Three lower bounds compared for a well between two plateaus

(a) A particle on the line has H = −d²/dx² + V with V = 12 tanh⁴x − 4 tanh²x + (1/4) tanh x (ħ²/2m = 1). E₀ is its lowest energy. Bound E₀ by a solvable potential, by a factorization and by Temple's inequality.
(b) As in (a), with V = 36 tanh⁴x − 4 tanh²x + (1/4) tanh x.

Bounds are rounded outwards (lower ones down, upper ones up), and energy variances are rounded up. Gaps, percentages and ratios of misses come from the rounded numbers as printed.

(a) Put t = tanh x ∈ (−1, 1), so that t′ = 1 − t² and V = 12t⁴ − 4t² + t/4, which tends to 31/4 on the left and 33/4 on the right.

The Rosen–Morse potential V₀ = 2t² + t/3 has levels eₙ = 2 − (1 − n)² − (1/36)/(1 − n)² while 1 − n > √6/6, and a continuum from 5/3. Since
  V − V₀ + 5/6 = 12t⁴ − 6t² − t/12 + 5/6 = 12(t² − 1/4)² + (1/12)(1 − t) ≥ 0
min–max gives E₀ ≥ 35/36 − 5/6 = 5/36.

For real W(x), integrating ‖ψ′ + Wψ‖² by parts gives H = A†A + U, with A = d/dx + W and U = V + W′ − W². As A†A ≥ 0, E₀ ≥ inf U, and a number lies under U if the difference can be written with no negative term. With W = bt³ + at, U = −b²t⁶ + (−2ab − 3b + 12)t⁴ + (−a² − a + 3b − 4)t² + t/4 + a, and inf U is largest near a = 0.948 and b = 1.69. For W = 8t³/5 + t,
  W′ = −24t⁴/5 + 19t²/5 + 1 and W² = 64t⁶/25 + 16t⁴/5 + t²
  U = −64t⁶/25 + 4t⁴ − 6t²/5 + t/4 + 1
  U − 39/50 = −64t⁶/25 + 4t⁴ − 6t²/5 + t/4 + 11/50 = (t + 1/2)²[(t − 1/2)²[(64/25)(t + 1)(1 − t) + 4/25] + 3/40] + (49/200)(t + 5/14)² ≥ 0
so E₀ ≥ 39/50 = 0.78.

Let E₁ be the bottom of the rest of the spectrum. The Rosen–Morse potential V₀ = 35t²/4 + t/4 has levels eₙ = 35/4 − (5/2 − n)² − (1/64)/(5/2 − n)² while 5/2 − n > √2/4, and a continuum from 17/2. Since
  V − V₀ + 17/5 = 12t⁴ − 51t²/4 + 17/5 = 12(t² − 17/32)² + 17/1280 ≥ 0
min–max gives E₁ ≥ 935/144 − 17/5 = 2227/720 > 3. If E₁ ≥ ρ, then (H − E₀)(H − ρ) ≥ 0, so a state of mean energy η < ρ and variance σ² gives Temple's bounds η − σ²/(ρ − η) ≤ E₀ ≤ η.

For ψ = φ = sech²x, (H − 2)ψ = (12t⁴ − 10t² + t/4)φ. Averaging over the normalized φ², (n + 4)⟨tⁿ⁺¹⟩ = n⟨tⁿ⁻¹⟩, so ⟨t⟩ = 0, ⟨t²⟩ = 1/5, ⟨t³⟩ = 0, ⟨t⁴⟩ = 3/35, ⟨t⁵⟩ = 0, ⟨t⁶⟩ = 1/21 and ⟨t⁸⟩ = 1/33. Then
  (ψ, (H − 2)ψ) = ⟨12t⁴ − 10t² + t/4⟩ = 36/35 − 2 = −34/35
  ‖(H − 2)ψ‖² = ⟨144t⁸ − 240t⁶ + 6t⁵ + 100t⁴ − 5t³ + t²/16⟩ = 48/11 − 80/7 + 60/7 + 1/80 = 9357/6160
so η = 2 − 34/35 = 36/35 and σ² = 9357/6160 − (34/35)² < 0.576. Thus E₀ ≥ 36/35 − 0.576/(3 − 36/35) = 2964/4025 > 0.736.

So 0.780 ≤ E₀ ≤ 1.029, a gap of 18% of the zero-point energy (1.42). Numerically (uncertified) E₀ ≈ 0.9808. On the same scale the lower bounds 0.138, 0.780 and 0.736 miss it by 59%, 14% and 17%, and the upper by 3.4%. Here the factorization comes 0.2448/0.2008 ≈ 1.2 times closer than Temple's inequality.

(b) Put t = tanh x ∈ (−1, 1), so that t′ = 1 − t² and V = 36t⁴ − 4t² + t/4, which tends to 127/4 on the left and 129/4 on the right.

The Rosen–Morse potential V₀ = 70t²/9 has levels eₙ = 70/9 − (7/3 − n)² while 7/3 − n > 0, and a continuum from 70/9. Since
  V − V₀ + 9/8 = 36t⁴ − 106t²/9 + t/4 + 9/8 = 36(t² − 1/6)² + (2/9)(t + 9/16)² + 7/128 ≥ 0
min–max gives E₀ ≥ 7/3 − 9/8 = 29/24.

With W = bt³ + at, U = −b²t⁶ + (−2ab − 3b + 36)t⁴ + (−a² − a + 3b − 4)t² + t/4 + a, and inf U is largest near a = 2.29 and b = 3.15. For W = 25t³/8 + 9t/4,
  W′ = −75t⁴/8 + 57t²/8 + 9/4 and W² = 625t⁶/64 + 225t⁴/16 + 81t²/16
  U = −625t⁶/64 + 201t⁴/16 − 31t²/16 + t/4 + 9/4
  U − 2707/1296 = (t + 1/3)²[(t − 1/3)²[(625/64)(t + 1)(1 − t) + 361/576] + 121/864] + (203/576)(t + 2/9)² ≥ 0
so E₀ ≥ 2707/1296 > 2.088.

The Rosen–Morse potential V₀ = 20t² has levels eₙ = 20 − (4 − n)² while 4 − n > 0, and a continuum from 20. Since
  V − V₀ + 17/4 = 36t⁴ − 24t² + t/4 + 17/4 = 36(t² − 1/3)² + (1/4)(t + 1) ≥ 0
min–max gives E₁ ≥ 11 − 17/4 = 27/4.

For ψ = φ = (sech x)^(7/2), (H − 7/2)ψ = (36t⁴ − 79t²/4 + t/4)φ. Averaging over the normalized φ², (n + 7)⟨tⁿ⁺¹⟩ = n⟨tⁿ⁻¹⟩, so ⟨t⟩ = 0, ⟨t²⟩ = 1/8, ⟨t³⟩ = 0, ⟨t⁴⟩ = 3/80, ⟨t⁵⟩ = 0, ⟨t⁶⟩ = 1/64 and ⟨t⁸⟩ = 1/128. Then
  (ψ, (H − 7/2)ψ) = ⟨36t⁴ − 79t²/4 + t/4⟩ = 27/20 − 79/32 = −179/160
  ‖(H − 7/2)ψ‖² = ⟨1296t⁸ − 1422t⁶ + 18t⁵ + 6241t⁴/16 − 79t³/8 + t²/16⟩ = 81/8 − 711/32 + 18723/1280 + 1/128 = 3253/1280
so η = 7/2 − 179/160 = 381/160 and σ² = 3253/1280 − (179/160)² < 1.29. Thus E₀ ≥ 381/160 − 1.29/(27/4 − 381/160) = 15553/7456 > 2.085.

So 2.088 ≤ E₀ ≤ 2.382, a gap of 12% of the zero-point energy (2.50). Numerically (uncertified) E₀ ≈ 2.3313. On the same scale the lower bounds 1.208, 2.088 and 2.085 miss it by 45%, 9.7% and 9.9%, and the upper by 2.0%.